A sum of squares for a p-wave superconductor on a graph of six sites and seven bonds

The c are fermion operators, and n = c†c. The number of particles is free. Enclose the lowest eigenvalue E₀ of
  (a) H = −n₂ − n₃ + 2n₅ + 2n₆ + (2c₂c₁ + 2c₃c₁ + 2c₄c₂ + 2c₅c₂ + 2c₄c₃ + 2c₅c₃ + 2c₆c₅ − 3c†₁c₂ − 3c†₁c₃ − 3c†₂c₄ − 3c†₂c₅ − 3c†₃c₄ − 3c†₃c₅ − 3c†₅c₆ + h.c.)
  (b) H = 2n₂ + 2n₃ + 2n₅ − n₆ + (2c₂c₁ + 2c₃c₁ + 2c₄c₂ + c₅c₂ + 2c₄c₃ + c₅c₃ + 2c₆c₅ − 2c†₁c₂ − 2c†₁c₃ − 2c†₂c₄ − 3c†₂c₅ − 2c†₃c₄ − 3c†₃c₅ − c†₅c₆ + h.c.)

Bounds are rounded outwards (lower ones down, upper ones up). Unless stated otherwise, percentages come from the rounded numbers as printed.

(a) The aim is to write the energy as a constant plus squares A†A, whose means cannot be negative. H is unchanged by complex conjugation and the site permutation (2 3). Average the ground state over the group that these generate, and write ≃ between operators that then have equal means. Then H ≃ −2n₂ + 2n₅ + 2n₆ + 8c₂c₁ + 8c₄c₂ + 8c₅c₂ + 4c₆c₅ − 12c†₁c₂ − 12c†₂c₄ − 12c†₂c₅ − 6c†₅c₆. Take
  A₁ = 5c₅ − 5c₆ + 2c†₅ + 2c†₆
    A₁†A₁ = 8 + 21n₅ + 21n₆ + (20c₆c₅ − 29c†₅c₆ + h.c.) ≃ 8 + 21n₅ + 21n₆ + 40c₆c₅ − 58c†₅c₆
  A₂ = 3c₁ − 5c₂ − 5c₃ + 3c₄ + 3c₅ + 2c†₁ − 2c†₄ − 2c†₅
    A₂†A₂ = 12 + 5n₁ + 25n₂ + 25n₃ + 5n₄ + 5n₅ + (10c₂c₁ + 10c₃c₁ − 12c₄c₁ − 12c₅c₁ + 10c₄c₂ + 10c₅c₂ + 10c₄c₃ + 10c₅c₃ − 15c†₁c₂ − 15c†₁c₃ + 13c†₁c₄ + 13c†₁c₅ + 25c†₂c₃ − 15c†₂c₄ − 15c†₂c₅ − 15c†₃c₄ − 15c†₃c₅ + 5c†₄c₅ + h.c.) ≃ 12 + 5n₁ + 50n₂ + 5n₄ + 5n₅ + 40c₂c₁ − 24c₄c₁ − 24c₅c₁ + 40c₄c₂ + 40c₅c₂ − 60c†₁c₂ + 26c†₁c₄ + 26c†₁c₅ + 50c†₂c₃ − 60c†₂c₄ − 60c†₂c₅ + 10c†₄c₅
  A₃ = 2c₁ − 2c₄ − 2c₅ + 3c†₁ + 5c†₂ + 5c†₃ + 3c†₄ + 3c†₅
    A₃†A₃ = 77 − 5n₁ − 25n₂ − 25n₃ − 5n₄ − 5n₅ + (10c₂c₁ + 10c₃c₁ + 12c₄c₁ + 12c₅c₁ + 10c₄c₂ + 10c₅c₂ + 10c₄c₃ + 10c₅c₃ − 15c†₁c₂ − 15c†₁c₃ − 13c†₁c₄ − 13c†₁c₅ − 25c†₂c₃ − 15c†₂c₄ − 15c†₂c₅ − 15c†₃c₄ − 15c†₃c₅ − 5c†₄c₅ + h.c.) ≃ 77 − 5n₁ − 50n₂ − 5n₄ − 5n₅ + 40c₂c₁ + 24c₄c₁ + 24c₅c₁ + 40c₄c₂ + 40c₅c₂ − 60c†₁c₂ − 26c†₁c₄ − 26c†₁c₅ − 50c†₂c₃ − 60c†₂c₄ − 60c†₂c₅ − 10c†₄c₅
Let W = A₁†A₁ + A₂†A₂ + A₃†A₃, and compare it with the energy term by term:
operator | coefficient in W | in 10H
c†₁c₂ | −60 − 60 = −120 | −120
c†₂c₄ | −60 − 60 = −120 | −120
c†₂c₅ | −60 − 60 = −120 | −120
c†₅c₆ | −58 | −60
c₂c₁ | 40 + 40 = 80 | 80
c₄c₂ | 40 + 40 = 80 | 80
c₅c₂ | 40 + 40 = 80 | 80
c₆c₅ | 40 | 40
n₂ | 50 − 50 = 0 | −20
n₅ | 21 + 5 − 5 = 21 | 20
n₆ | 21 | 20
n₁ | 5 − 5 = 0 | 0
c†₁c₄ | 26 − 26 = 0 | 0
c†₁c₅ | 26 − 26 = 0 | 0
c₄c₁ | −24 + 24 = 0 | 0
c₅c₁ | −24 + 24 = 0 | 0
c†₂c₃ | 50 − 50 = 0 | 0
n₄ | 5 − 5 = 0 | 0
c†₄c₅ | 10 − 10 = 0 | 0
1 | 8 + 12 + 77 = 97 | 0
So 10H ≃ W − 97 − 20n₂ − n₅ − n₆ − 2c†₅c₆. As ⟨W⟩ ≥ 0 and products of n's have means in [0, 1] and the other terms in [−½, ½], E₀ ≥ (−97 − 20 − 1 − 1 − 1)/10 = −12.

For an upper bound, take the product (unnormalized; a ket lists its sites' occupations, and its own creation operators stand in the order of those sites):
  3|0000⟩ − 4|1100⟩ − 4|1010⟩ − 3|1001⟩ − 4|0110⟩ − 4|0101⟩ − 2|0011⟩ + 2|1111⟩ on sites 1, 2, 5 and 6, with ⟨c†₁c₂⟩ = ⟨c†₅c₆⟩ = 14/45, ⟨c†₂c₅⟩ = 4/15, ⟨c₂c₁⟩ = −8/45, ⟨c₅c₂⟩ = −1/5, ⟨c₆c₅⟩ = −7/45, ⟨n₂⟩ = 26/45, ⟨n₅⟩ = 4/9, ⟨n₆⟩ = 11/30
  6|10⟩ + 5|01⟩ on sites 3 and 4, with ⟨c†₃c₄⟩ = 30/61, ⟨c₄c₃⟩ = 0, ⟨n₃⟩ = 36/61
The blocks are created one after another. Between two of them, hopping and pairing have mean 0, and densities are independent. This gives −12·(14/45) − 6·(4/15) − 6·(30/61) = −1516/183 from the hopping, 4·(−8/45) + 4·(−1/5) + 4·(−7/45) = −32/15 from the pairing and −26/45 − 36/61 + 2·(4/9) + 2·(11/30) = 1247/2745 from the site terms. So ⟨H⟩ ≤ −9.9632.

Hence −12 ≤ E₀ ≤ −9.9632, a gap of 20% of the energy that the trial state gains by hopping and pairing (10.417). Numerically (uncertified) E₀ ≈ −11.1255, so the upper bound has 57% of the slack. Of the unrounded lower bound's slack in the ground state, in shares rounded to add up, the squares in turn hold 7%, 16%, 10%, and the leftover terms 67%.

(b) Average as before. Then H ≃ 4n₂ + 2n₅ − n₆ + 8c₂c₁ + 8c₄c₂ + 4c₅c₂ + 4c₆c₅ − 8c†₁c₂ − 8c†₂c₄ − 12c†₂c₅ − 2c†₅c₆. Take
  A₁ = 2c₁ + 2c₃ − 3c₄ − 2c₅ + 2c†₁ + 5c†₂ + 3c†₃ + 3c†₄ + 4c†₅
    A₁†A₁ = 63 − 25n₂ − 5n₃ − 12n₅ + (10c₂c₁ + 2c₃c₁ + 12c₄c₁ + 12c₅c₁ − 10c₃c₂ + 15c₄c₂ + 10c₅c₂ + 15c₄c₃ + 14c₅c₃ − 6c₅c₄ − 10c†₁c₂ − 2c†₁c₃ − 12c†₁c₄ − 12c†₁c₅ − 15c†₂c₃ − 15c†₂c₄ − 20c†₂c₅ − 15c†₃c₄ − 16c†₃c₅ − 6c†₄c₅ + h.c.) ≃ 63 − 30n₂ − 12n₅ + 24c₂c₁ + 24c₄c₁ + 24c₅c₁ + 60c₄c₂ + 48c₅c₂ − 12c₅c₄ − 24c†₁c₂ − 24c†₁c₄ − 24c†₁c₅ − 30c†₂c₃ − 60c†₂c₄ − 72c†₂c₅ − 12c†₄c₅
  A₂ = 5c₅ − 2c₆ + c†₅ + 4c†₆
    A₂†A₂ = 17 + 24n₅ − 12n₆ + (22c₆c₅ − 14c†₅c₆ + h.c.) ≃ 17 + 24n₅ − 12n₆ + 44c₆c₅ − 28c†₅c₆
  A₃ = 2c₁ − c₂ − 5c₃ + c₄ + 2c₅ + 2c†₁ − c†₄
    A₃†A₃ = 5 + n₂ + 25n₃ + 4n₅ + (2c₂c₁ + 10c₃c₁ − 4c₄c₁ − 4c₅c₁ + c₄c₂ + 5c₄c₃ + 2c₅c₄ − 2c†₁c₂ − 10c†₁c₃ + 4c†₁c₄ + 4c†₁c₅ + 5c†₂c₃ − c†₂c₄ − 2c†₂c₅ − 5c†₃c₄ − 10c†₃c₅ + 2c†₄c₅ + h.c.) ≃ 5 + 26n₂ + 4n₅ + 24c₂c₁ − 8c₄c₁ − 8c₅c₁ + 12c₄c₂ + 4c₅c₄ − 24c†₁c₂ + 8c†₁c₄ + 8c†₁c₅ + 10c†₂c₃ − 12c†₂c₄ − 24c†₂c₅ + 4c†₄c₅
Let W = A₁†A₁ + A₂†A₂ + 3A₃†A₃:
operator | in W | in 12H
c†₁c₂ | −24 + 3·(−24) = −96 | −96
c†₂c₄ | −60 + 3·(−12) = −96 | −96
c†₂c₅ | −72 + 3·(−24) = −144 | −144
c†₅c₆ | −28 | −24
c₂c₁ | 24 + 3·24 = 96 | 96
c₄c₂ | 60 + 3·12 = 96 | 96
c₅c₂ | 48 | 48
c₆c₅ | 44 | 48
n₂ | −30 + 3·26 = 48 | 48
n₅ | −12 + 24 + 3·4 = 24 | 24
n₆ | −12 | −12
c†₁c₄ | −24 + 3·8 = 0 | 0
c†₁c₅ | −24 + 3·8 = 0 | 0
c₄c₁ | 24 + 3·(−8) = 0 | 0
c₅c₁ | 24 + 3·(−8) = 0 | 0
c†₄c₅ | −12 + 3·4 = 0 | 0
c₅c₄ | −12 + 3·4 = 0 | 0
c†₂c₃ | −30 + 3·10 = 0 | 0
1 | 63 + 17 + 3·5 = 95 | 0
So 12H ≃ W − 95 + 4c₆c₅ + 4c†₅c₆. Thus E₀ ≥ (−95 − 2 − 2)/12 = −33/4 = −8.25.

For an upper bound, take the state:
  5|100000⟩ + 3|010000⟩ + 3|001000⟩ + 5|000100⟩ − 3|110100⟩ − 3|101100⟩ − 5|100011⟩ − 3|010011⟩ − 3|001011⟩ − 5|000111⟩ + 3|110111⟩ + 3|101111⟩ on sites 1, 2, 3, 4, 5 and 6, with ⟨c†₁c₂⟩ = ⟨c†₁c₃⟩ = ⟨c†₂c₄⟩ = ⟨c†₃c₄⟩ = 15/86, ⟨c†₂c₅⟩ = ⟨c†₃c₅⟩ = ⟨c†₅c₆⟩ = ⟨c₅c₂⟩ = ⟨c₅c₃⟩ = 0, ⟨c₂c₁⟩ = ⟨c₃c₁⟩ = ⟨c₄c₂⟩ = ⟨c₄c₃⟩ = −15/86, ⟨c₆c₅⟩ = −1/2, ⟨n₂⟩ = ⟨n₃⟩ = 9/43, ⟨n₅⟩ = ⟨n₆⟩ = 1/2
This gives −16·(15/86) = −120/43 from the hopping, 16·(−15/86) + 4·(−1/2) = −206/43 from the pairing and 4·(9/43) + 1/2 = 115/86 from the site terms. So ⟨H⟩ = −537/86 ≤ −6.2441.

Hence −8.25 ≤ E₀ ≤ −6.2441, a gap of 26% of the energy that the trial state gains by hopping and pairing (7.581). Numerically E₀ ≈ −7.5249, so the upper bound has 64% of the slack. The squares hold 38%, 22%, 11%, and the leftover terms 29%.